Anticommuting sets for the cluster model in a field on an infinite decorated chain of three sites per cell

Each site has a spin ½ with Pauli matrices X, Y, Z, and a string is a product of these. H is the sum of h over all shifts of the site numbers by multiples of 3. Enclose the ground-state energy per cell, e₀, for
  (a) h = −2X₁Z₂ − 2Z₁X₂Z₃Z₆ − Z₂Z₃Z₅X₆Z₉ − 2Y₁ − 3Y₂ − 2Y₃
  (b) h = −2X₁Z₂ − 2Z₁X₂Z₃Z₆ − 2Z₂Z₃Z₅X₆Z₉ − 3X₁ − 3X₂ − X₃
  (c) h = −X₁Z₂ − 2Z₁X₂Z₃Z₆ − 3Z₂Z₃Z₅X₆Z₉ − X₁ − X₂ − 3X₃

Bounds are rounded outwards (lower ones down, upper ones up). Percentages come from the rounded numbers as printed.

(a) Giving each term its own lowest eigenvalue, e₀ ≥ −12. After averaging the state over shifts, a string and its shifts have the same mean. These terms anticommute:
  X₁Z₂ with Y₁, Y₂
  Z₁X₂Z₃Z₆ with Y₁, Y₂, Y₃, Y₆
  Z₂Z₃Z₅X₆Z₉ with Y₂, Y₃, Y₅, Y₆, Y₉
A sum Σ aP of mutually anticommuting strings squares to Σ a², so it is at least −√(Σ a²). Splitting the terms into such groups,
  −2Y₁ − 2X₁Z₂ ≥ −√(4 + 4) = −2√2
  −3Y₂ − 2Z₁X₂Z₃Z₆ ≥ −√(9 + 4) = −√13
  −2Y₃ − Z₂Z₃Z₅X₆Z₉ ≥ −√(4 + 1) = −√5
and e₀ ≥ −2√2 − √5 − √13 ≥ −8.6701.

Putting a = ⟨P⟩ gives Σ⟨P⟩² ≤ 1 on any such set. These inequalities can be added with weights, even where the sets overlap. The weighted sets
  2 × {X₁Z₂, Y₁}
  2 × {X₁Z₂, Y₂}
  1 × {Z₁X₂Z₃Z₆, Y₁}
  3 × {Z₁X₂Z₃Z₆, Y₃}
  2 × {Z₂Z₃Z₅X₆Z₉, Y₂}
add up to 4⟨X₁Z₂⟩² + 4⟨Z₁X₂Z₃Z₆⟩² + 2⟨Z₂Z₃Z₅X₆Z₉⟩² + 3⟨Y₁⟩² + 4⟨Y₂⟩² + 3⟨Y₃⟩² ≤ 10. By Cauchy–Schwarz, with each squared coupling divided by its coefficient in that sum,
  ⟨h⟩² ≤ 10·(4/4 + 4/4 + 1/2 + 4/3 + 9/4 + 4/3) = 445/6,
so e₀ ≥ −8.6121.

For an upper bound, start from the state with Y₁ = Y₂ = Y₃ = 1, repeated every three sites. With c = cos θ and s = sin θ, U = exp(iθG/2) has U†PU = cP + i·sPG if P anticommutes with G. Apply U, with all its repeats, in turn for
  G = X₁X₂, c₁ = 12/13, s₁ = −5/13
  G = Z₁Z₂Z₃Z₆, c₂ = 40/41, s₂ = 9/41
Only products of the fixed strings have nonzero means in the starting state, so ⟨X₁Z₂⟩ = −s₁c₂ = 200/533, ⟨Z₁X₂Z₃Z₆⟩ = c₁s₂ = 108/533, ⟨Z₂Z₃Z₅X₆Z₉⟩ = 0, ⟨Y₁⟩ = ⟨Y₂⟩ = c₁c₂ = 480/533, ⟨Y₃⟩ = c₂² = 1600/1681. This gives ⟨h⟩ = −2·(200/533) − 2·(108/533) − 2·(480/533) − 3·(480/533) − 2·(1600/1681) ≤ −7.5621.

Hence −8.6121 ≤ e₀ ≤ −7.5621, a gap of 14% of the trial energy's depth below the spectrum's mean (at 0). A ring of 12 sites gives −7.695 (uncertified).

(b) Term by term, e₀ ≥ −13. These terms anticommute:
  X₁Z₂ with X₂
  Z₁X₂Z₃Z₆ with X₁, X₃, X₆
  Z₂Z₃Z₅X₆Z₉ with X₂, X₃, X₅, X₉
Grouping the terms,
  −3X₁ − 2Z₁X₂Z₃Z₆ ≥ −√(9 + 4) = −√13
  −3X₂ − 2X₁Z₂ ≥ −√(9 + 4) = −√13
  −X₃ − 2Z₂Z₃Z₅X₆Z₉ ≥ −√(1 + 4) = −√5
and e₀ ≥ −√5 − 2√13 ≥ −9.4472.

The weighted sets
  4 × {X₁Z₂, X₂}
  5 × {Z₁X₂Z₃Z₆, X₁}
  2 × {Z₂Z₃Z₅X₆Z₉, X₂}
  2 × {Z₂Z₃Z₅X₆Z₉, X₃}
add up to 4⟨X₁Z₂⟩² + 5⟨Z₁X₂Z₃Z₆⟩² + 4⟨Z₂Z₃Z₅X₆Z₉⟩² + 5⟨X₁⟩² + 6⟨X₂⟩² + 2⟨X₃⟩² ≤ 13. By Cauchy–Schwarz,
  ⟨h⟩² ≤ 13·(4/4 + 4/5 + 4/4 + 9/5 + 9/6 + 1/2) = 429/5,
so e₀ ≥ −9.2629.

For an upper bound, start from the uniform mixture with X₁ = X₁Z₂ = Z₂Z₃Z₅X₆Z₉ = 1, repeated every three sites. Apply U, with all its repeats, in turn for
  G = X₁Y₂, c₁ = 15/17, s₁ = −8/17
  G = Y₁X₂Z₃Z₆, c₂ = 4/5, s₂ = 3/5
Then ⟨X₁Z₂⟩ = c₁ = 15/17, ⟨Z₁X₂Z₃Z₆⟩ = s₂ = 3/5, ⟨Z₂Z₃Z₅X₆Z₉⟩ = c₁² = 225/289, ⟨X₁⟩ = c₂ = 4/5, ⟨X₂⟩ = −s₁ = 8/17, ⟨X₃⟩ = 0. This gives ⟨h⟩ = −2·(15/17) − 2·(3/5) − 2·(225/289) − 3·(4/5) − 3·(8/17) ≤ −8.3335.

Hence −9.2629 ≤ e₀ ≤ −8.3335, a gap of 11% of the trial energy's depth below the spectrum's mean (at 0). A ring of 12 sites gives −8.593.

(c) Term by term, e₀ ≥ −11. Grouping the terms,
  −X₁ − 2Z₁X₂Z₃Z₆ ≥ −√(1 + 4) = −√5
  −X₂ − X₁Z₂ ≥ −√(1 + 1) = −√2
  −3X₃ − 3Z₂Z₃Z₅X₆Z₉ ≥ −√(9 + 9) = −3√2
and e₀ ≥ −4√2 − √5 ≥ −7.8930.

The weighted sets
  4 × {X₁Z₂, X₂}
  5 × {Z₁X₂Z₃Z₆, X₁}
  3 × {Z₁X₂Z₃Z₆, X₃}
  1 × {Z₂Z₃Z₅X₆Z₉, X₂}
  11 × {Z₂Z₃Z₅X₆Z₉, X₃}
add up to 4⟨X₁Z₂⟩² + 8⟨Z₁X₂Z₃Z₆⟩² + 12⟨Z₂Z₃Z₅X₆Z₉⟩² + 5⟨X₁⟩² + 5⟨X₂⟩² + 14⟨X₃⟩² ≤ 24. By Cauchy–Schwarz,
  ⟨h⟩² ≤ 24·(1/4 + 4/8 + 9/12 + 1/5 + 1/5 + 9/14) = 2136/35,
so e₀ ≥ −7.8121.

For an upper bound, start from the uniform mixture with X₁ = X₁Z₂ = Z₂Z₃Z₅X₆Z₉ = 1, repeated every three sites. Apply U, with all its repeats, for
  G = Y₁X₂Z₃Z₆, c₁ = 3/5, s₁ = 4/5
Then ⟨X₁Z₂⟩ = ⟨Z₂Z₃Z₅X₆Z₉⟩ = 1, ⟨Z₁X₂Z₃Z₆⟩ = s₁ = 4/5, ⟨X₁⟩ = c₁ = 3/5, ⟨X₂⟩ = ⟨X₃⟩ = 0. This gives ⟨h⟩ = −1 − 2·(4/5) − 3 − 3/5 = −31/5 = −6.2.

Hence −7.8121 ≤ e₀ ≤ −6.2, a gap of 26% of the trial energy's depth below the spectrum's mean (at 0). A ring of 12 sites gives −6.936.